Twelve bosons on Haldane's sphere at 2l = 5 with Coulomb repulsion

N = 12 bosons share the 6 orbitals of one Landau level on a sphere, a finite shell with l = 5/2. That is one flux quantum above the value 2l = (1/2) N − 2 of the Read–Rezayi ν = 2 state. With n_m the number of pairs of angular momentum 2l − m (m even), and Haldane's pseudopotentials V_m as coefficients,
H = 1.0451 n₀ + 0.4322 n₂ + 0.3559 n₄.
These are the rounded values for 1/r (in units of e²/εℓ) in the n = 0 Landau level, with r the chord in magnetic lengths ℓ and radius √(5/2). There is no neutralizing background. Bound the ground-state energy E.

Bounds are rounded outwards (lower ones down, upper ones up), and the certificate's constant down. Gaps come from the printed numbers.

The 3 numbers n_m ≥ 0 sum to 66. Spread evenly over the pair states they give 48.99, the mean energy of all 6,188 states. The occupations 400080 of the L_z orbitals give E ≤ 41.98. An unrestricted condensate (40 ms) gives E ≤ 43.13. The best vector in 252 occupation states (10 ms) gives E ≤ 40.02. Gaps to the best upper bound are given as shares of the 8.97 gained below that mean.

Minimizing ⟨H⟩ over mean n_m, under conditions that every state obeys, bounds E from below. The rank-k density multipole has the square G_k = 12 + 2 Σ R_k(m) n_m ≥ 0, where the 6j symbol in R_k(m) = 6(−1)^m{5/2 5/2 5−m; 5/2 5/2 k} makes it a polynomial in x = (5 − m)(6 − m)/17.5 − 1: R₁ = x, R₂ = (105 x² + 6 x − 35)/64.
With G₁ alone, the minimum 37.31 has n₀ = 43/3 and n₂ = 155/3, where R₁ ≈ 0.714, −0.314 and G₁ = 0. Dually, with rounded multipliers, every V_m ≥ 0.6194 + 0.5959 R₁, and Σ R_k n_m ≥ −6, so E ≥ 66·0.6194 − 6·0.5959 ≥ 37.30.
With G₁ and G₂ alone, the minimum 39.12 has n₀ = 127/7, n₂ = 41 and n₄ = 48/7, where R₂ ≈ 0.357, −0.414, 0.657 and G₁ = G₂ = 0. Dually, again with rounded multipliers, every V_m ≥ 0.6509 + 0.4638 R₁ + 0.1761 R₂, so E ≥ 66·0.6509 − 6·0.6399 ≥ 39.12.
Each row gives the bound, and the multipole that its minimum violates most, both from unrounded n_m.
conditions | E ≥ | gap | worst multipole | time
G_k, k ≤ 1 | 37.31 | 30% | G₂ = −21 | <1 ms
G_k, k ≤ 2 | 39.12 | 10% | all ≥ 0 | <1 ms
Onsager's choice, subtracting the potential's own multipole expansion, gives 37.12 (gap 32%).

A rounded certificate for the full linear program subtracts
0.232 G₁ + 0.088 G₂
from H, leaving the constant −3.8400 and pair energies ≥ 0.6508. So E ≥ 66·0.6508 − 3.8400 ≥ 39.11. The best trial state's excess of 0.91 over that sits, by unrounded values, in G₂ (81%) and G₁ (18%), with the other 1% in smaller terms. The unrounded certificate, which isn't printed, proves the stronger 39.12.

In all, 39.12 ≤ E ≤ 40.02, with the lower bound from the unrounded certificate.

The mean n_m at each optimum, and the structure factor from all the unrounded n_m (uncertified):
m | x | spread evenly | linear program | best trial
0 | 0.71 | 34.57 | 18.14 | 19.91
2 | −0.31 | 22.00 | 41.00 | 36.64
4 | −0.89 | 9.43 | 6.86 | 9.45
G_k/12 for k = 1, …, 5, linear program: 0, 0, 3.57, 4.00, 2.64.
Best trial: 0.06, 0.69, 3.20, 3.62, 2.86.

Adding ⟨H⟩ ≤ 40.02 and extremizing each quantity proves that every ground state has 18.14 ≤ ⟨n₀⟩ ≤ 20.04, 35.71 ≤ ⟨n₂⟩ ≤ 41.00, 42.33 ≤ ⟨G₄⟩ ≤ 48.00 and G₁ ≤ 3.88. As L(L + 1) = 8.75 G₁, its angular momentum is L ≤ 5, out of a possible 30.